Casimir bounds for spins 1/2 on a polyhedron of 12 triangles and 2 quadrilaterals

All 10 sites have spin s = 1/2. H = Σ J Sᵢ·Sⱼ over 22 bonds:
J = 1 on the path 1–2–…–10, 1–6, 1–10, 2–4, 2–5, 2–6, 3–10, 4–8, 4–9, 4–10, 5–8, 6–8, 6–10, 7–10
Bound E₀, the lowest of its 1024 energies, by splitting H into solvable pieces.

Bounds are rounded outwards (lower ones down, upper ones up). Gaps, the slack and its shares come from the printed numbers.

If H is a sum of pieces, E₀ is at least the sum of their lowest eigenvalues. S(A) sums the spins on the sites A, so S(A)² = Σ s(s+1) + 2Σ Sᵢ·Sⱼ. Two such spins of sizes a and b, coupled to c (written a ⊗ b → c), have S(A)·S(B) = [c(c+1) − a(a+1) − b(b+1)]/2. Images are under the 4 symmetries generated by (1 3)(4 6)(7 9) and (1 7)(2 8)(3 9).

Minimizing each bond, E₀ ≥ −22×(1/2)×(1/2 + 1) = −16.5. That would need S₄·S(2,3,5,8,9,10) = −6×0.75 = −4.5, below its minimum −2.

A star is a site with some of its neighbours. A linear program shares the couplings among stars:
  S₄·S(2,3,5,8,9,10) ≥ −(1/2)×(3 + 1) = −2; likewise S₆·S(1,2,5,7,8,10)
  S₁₀·S(1,3,7,9) ≥ −(1/2)×(2 + 1) = −1.5
  S₂·S(1,3,5) ≥ −(1/2)×(3/2 + 1) = −1.25; likewise S₈·S(5,7,9)
So E₀ ≥ −2×2 − 1.5 − 2×1.25 = −8. No weights do better: ⟨Sᵢ·Sⱼ⟩ = −0.375 on 1–2, 1–10, 2–3, 3–10, 7–8, 7–10, 8–9, 9–10; −0.5 on 1–6, 2–5, 3–4, 4–9, 5–8, 6–7; −0.25 on 2–4, 2–6, 4–5, 4–8, 4–10, 5–6, 6–8, 6–10 obeys all such inequalities at this energy. But it makes S(1,2,6)² = 2.25 + 2×(−0.375 − 0.5 − 0.25) = 0, below its minimum 0.75.

Adding triangles:
  0.5 S₁₀·S(1,3,7,9) ≥ −0.5×(1/2)×(2 + 1) = −0.75
  0.25 S(1,2,6)² ≥ 0.25×(1/2)×(3/2) = 0.1875; likewise S(2,3,4)², S(4,8,9)² and S(6,7,8)²
  0.25 S(1,6,10)² ≥ 0.25×(1/2)×(3/2) = 0.1875; likewise S(3,4,10)², S(4,9,10)² and S(6,7,10)²
  0.5 S₂·S(1,3) ≥ −0.5×(1/2)×(1 + 1) = −0.5; likewise S₈·S(7,9)
  0.25 S(2,4,5)² ≥ 0.25×(1/2)×(3/2) = 0.1875; likewise S(2,5,6)², S(4,5,8)² and S(5,6,8)²
Pairs in several pieces get their full J: 2×0.5 = 1 on 1–2, 1–6, 1–10, 2–4, 2–5, 4–5, 4–10 (and pairs equivalent by symmetry). Subtract the squares' s(s+1) terms, 9×0.75 = 6.75. So E₀ ≥ −0.75 + 4×0.1875 + 4×0.1875 − 2×0.5 + 4×0.1875 − 6.75 = −6.25. Bicliques such as S(2,10)·S(1,3,4,6) gain nothing.

Any state's mean energy bounds E₀ from above. A collinear state with 2, 8, 10 down frustrates 1–6, 3–4, 4–5, 4–9, 5–6, 6–7 and gives −16×0.25 + 6×0.25 = −2.5. In a coupled state Sᵢ acts as gᵢS(A) (projection theorem), with g = 1 at first. Joining A to B adds the energy K times the product S(A)·S(B), where K = Σ J gᵢgⱼ over the bonds between them:
  Align S(3,5) to 1: g = 1/2.
  Align S(8,10) to 1: g = 1/2.
  S(8,10) with S₉, 1 ⊗ 1/2 → 1/2: product (0.75 − 2 − 0.75)/2 = −1, K = 2×1×(1/2) = 1, energy −1; g scales by (2 − 1)/0.75 = 4/3 and −1/3.
  S₆ with S(8,9,10), 1/2 ⊗ 1/2 → 1: product (2 − 0.75 − 0.75)/2 = 0.25, K = 2×1×(2/3) = 4/3, energy 1/3; g scales by 1/2 and 1/2.
  S(3,5) with S₄, 1 ⊗ 1/2 → 1/2: product (0.75 − 2 − 0.75)/2 = −1, K = 2×1×(1/2) = 1, energy −1; g scales by (2 − 1)/0.75 = 4/3 and −1/3.
  S₁ with S(3,4,5), 1/2 ⊗ 1/2 → 1: product (2 − 0.75 − 0.75)/2 = 0.25, K = 0, energy 0; g scales by 1/2 and 1/2.
  S(1,3,4,5) with S₂, 1 ⊗ 1/2 → 1/2: product (0.75 − 2 − 0.75)/2 = −1, K = 1×(1/2) + 2×1×(1/3) + 1×(−1/6) = 1, energy −1; g scales by (2 − 1)/0.75 = 4/3 and −1/3.
  S(1…5) with S(6,8,9,10), 1/2 ⊗ 1 → 1/2: product (0.75 − 0.75 − 2)/2 = −1, K = 1×(1/2)×(2/3) + 1×(1/3)×(2/3) + 1×(−1/3)×(1/2) + 2×1×(1/3)×(4/9) + 2×1×(−2/9)×(1/3) + 1×(−2/9)×(−1/6) + 1×(4/9)×(1/2) = 43/54, energy −43/54; g scales by (0.75 − 1)/0.75 = −1/3 and 4/3.
  S(1…6,8,9,10) with S₇, 1/2 ⊗ 1/2 → 0: product (0 − 0.75 − 0.75)/2 = −0.75, K = 1×(2/3) + 2×1×(4/9) = 14/9, energy −7/6.
So E₀ ≤ −3×1 + 1/3 − 43/54 − 7/6 = −125/27, with S = 0.

method | certified E₀ | relative gap to −4.9743
22 bonds | ≥ −16.5000 | 232%
+ 250 stars | ≥ −8.0000 | 61%
+ 12 triangles | ≥ −6.2500 | 26%
+ 40 bicliques | ≥ −6.2500 | 26%
+ mixtures of S(A)², S(B)², S(A)·S(B) (0.4 s) | ≥ −5.3936 | 8.4%
SDP, ⟨O†O⟩ ≥ 0 for O linear in the spins (17 moments, <0.1 s) | ≥ −8.9795 | 81%
SDP, O quadratic (195 moments, 0.2 s) | ≥ −5.1123 | 2.8%
collinear | ≤ −2.5000 | 50%
coupled | ≤ −4.6296 | 6.9%
diagonalization (blocks ≤ 90, <0.1 s) | −4.9744 to −4.9743 | 0

Uncertified ⟨Sᵢ·Sⱼ⟩, averaged over images, in the ground state (coupled state in brackets): −0.407 (−0.417) on 1–2, −0.412 (−0.343) on 1–6, −0.325 (−0.301) on 1–10, 0.158 (0.144) on 2–4, −0.325 (−0.241) on 2–5, −0.334 (−0.361) on 4–5, 0.143 (0.120) on 4–10. The last split's slack, −4.9743 + 6.25 = 1.2757, divides among its pieces by how far their means in that state (from unrounded correlations) exceed their minima:
piece | mean | minimum | share with images
0.25 S(2,4,5)² | 0.312 | 0.1875 | 39%
0.25 S(1,6,10)² | 0.266 | 0.1875 | 25%
0.5 S₂·S(1,3) | −0.407 | −0.5 | 15%
0.25 S(1,2,6)² | 0.232 | 0.1875 | 14%
0.5 S₁₀·S(1,3,7,9) | −0.65 | −0.75 | 8%
Rounding makes the shares total 101%.

Diagonalization finds S = 0 for the ground state. It puts other total spins, led by 1, above −4.8592, so at least 0.1151 higher.